Building the Kantorovich potential of five electrons on 9 sites of a square lattice

A finite lattice model has five electrons, at most one per site. The sites are A (0,0), B (2,0), C (3,0), D (4,0), E (2,1), F (3,1), G (2,2), H (3,2), J (2,3):

  A   B C D
      E F
      G H
      J

The Coulomb pair energy 36/r is rounded to w = 36, 25, 18, 16, 13, 12, 11, 10, 9 at squared distances r² = 1, 2, 4, 5, 8, 9, 10, 13, 16. The mean occupations are ρ = A 0.4, B 0.7, C 0.7, D 0.3, E 0.5, F 0.7, G 0.8, H 0.4, J 0.5. A plan is a mixture of configurations (lists of occupied sites) with these means, and V is the least mean repulsion of any plan. No quantum state with these occupations has less.

The pair energies are
   B  C  D  E  F  G  H  J
A 18 12  9 16 11 13 10 10
B    36 18 36 25 18 16 12
C       36 25 36 16 18 11
D          16 25 13 16 10
E             36 36 25 18
F                25 36 16
G                   36 36
H                      25

Given any potential u on the sites, call a configuration's repulsion minus its sum of u its net energy. If c is the lowest of the 126 net energies, averaging gives V ≥ c + Σ u_i ρ_i. Start from the Fermi–Amaldi potential, 4/5 of Σ_{j≠i} w_ij ρ_j, rounded: u = A 47, B 80, C 83, D 71, E 102, F 92, G 81, H 89, J 66. The lowest is ADEHJ, with c = 155 − 47 − 71 − 102 − 89 − 66 = −220, so V ≥ −220 + 403 = 183.

If every lowest configuration has at most k electrons in a set S, but ρ(S) > k, raising u on S by δ gains δ(ρ(S) − k), until a fuller configuration ties. Each step scans many sets for an S with a large gain. It lists the configurations that are lowest, then one that ties with them soonest and its present net energy.
1. S = FGH has ρ = 1.9 but gets 1 from ADEHJ. ADFGH has 3 there, at 194 − 47 − 71 − 92 − 81 − 89 = −186, so δ = 34/2 = 17. Now u = (47, 80, 83, 71, 102, 109, 98, 106, 66), c = −237, V ≥ 198.3.
2. S = CEFG has ρ = 2.7 but gets at most 2 from ADEHJ, ADFGH. ACFGH has 3 there, at 213 − 47 − 83 − 109 − 98 − 106 = −230, so δ = 7. Now u = (47, 80, 90, 71, 109, 116, 105, 106, 66), c = −251, V ≥ 203.2.
3. S = BCEFGJ has ρ = 3.9 but gets at most 3 from ACFGH, ADFGH. ACEFG has 4 there, at 226 − 47 − 90 − 109 − 116 − 105 = −241, so δ = 10. Now u = (47, 90, 100, 71, 119, 126, 115, 106, 76), c = −281, V ≥ 212.2.
4. S = BC has ρ = 1.4 but gets 1 from ACEFG, ACFGH, CEFGJ, CEFHJ. BCFGJ has 2 there, at 231 − 90 − 100 − 126 − 115 − 76 = −276, so δ = 5. Now u = (47, 95, 105, 71, 119, 126, 115, 106, 76), c = −286, V ≥ 214.2.
5. S = BE has ρ = 1.2 but gets at most 1 from ACEFG, ACFGH, BCFGJ, CEFGJ, CEFHJ. BCEHJ has 2 there, at 222 − 95 − 105 − 119 − 106 − 76 = −279, so δ = 7. Now u = (47, 102, 105, 71, 126, 126, 115, 106, 76), c = −293, V ≥ 215.6.
6. S = ABCD has ρ = 2.1 but gets at most 2 from ACEFG, BCEHJ, BCFGJ, CEFGJ, CEFHJ. ABDFG has 3 there, at 175 − 47 − 102 − 71 − 126 − 115 = −286, so δ = 7. Now u = (54, 109, 112, 78, 126, 126, 115, 106, 76), c = −307, V ≥ 216.3.
7. S = GH has ρ = 1.2 but gets 1 from ABDFG, ACEFG, BCEHJ, BCFGJ. ACEGH has 2 there, at 207 − 54 − 112 − 126 − 115 − 106 = −306, so δ = 1. Now u = (54, 109, 112, 78, 126, 126, 116, 107, 76), c = −308, V ≥ 216.5.
8. S = DEGJ has ρ = 2.1 but gets at most 2 from ABDFG, ACEFG, ACEGH, BCEGH, BCEHJ, BCFGH, BCFGJ, BDFGH. BDEFG has 3 there, at 248 − 109 − 78 − 126 − 126 − 116 = −307, so δ = 1. Now u = (54, 109, 112, 79, 127, 126, 117, 107, 77), c = −310, V ≥ 216.6.

The lowest configurations can now be mixed into ρ, and such a plan attains the bound:
probability | configuration | repulsion | sum of u
0.2 | ACEFG | 12 + 16 + 11 + 13 + 25 + 36 + 16 + 36 + 36 + 25 = 226 | 536
0.2 | BCEHJ | 36 + 36 + 16 + 12 + 25 + 18 + 11 + 25 + 18 + 25 = 222 | 532
0.2 | BCFGJ | 36 + 25 + 18 + 12 + 36 + 16 + 11 + 25 + 16 + 36 = 231 | 541
0.1 | ABDFG | 18 + 9 + 11 + 13 + 18 + 25 + 18 + 25 + 13 + 25 = 175 | 485
0.1 | ACEGH | 12 + 16 + 13 + 10 + 25 + 16 + 18 + 36 + 25 + 36 = 207 | 517
0.1 | BDFGH | 18 + 25 + 18 + 16 + 25 + 13 + 16 + 25 + 36 + 36 = 228 | 538
0.1 | BDFGJ | 18 + 25 + 18 + 12 + 25 + 13 + 10 + 25 + 16 + 36 = 198 | 508
Hence V = 0.2·226 + 0.2·222 + 0.2·231 + 0.1·175 + 0.1·207 + 0.1·228 + 0.1·198 = 216.6, which is 35.04 below the mean field, Σ_{i<j} w_ij ρ_i ρ_j = 251.64. Relative to that 35.04, the gap was 96% initially, 38% after step 2, 6.8% after step 4, 0.86% after step 6 and 0.29% after step 7.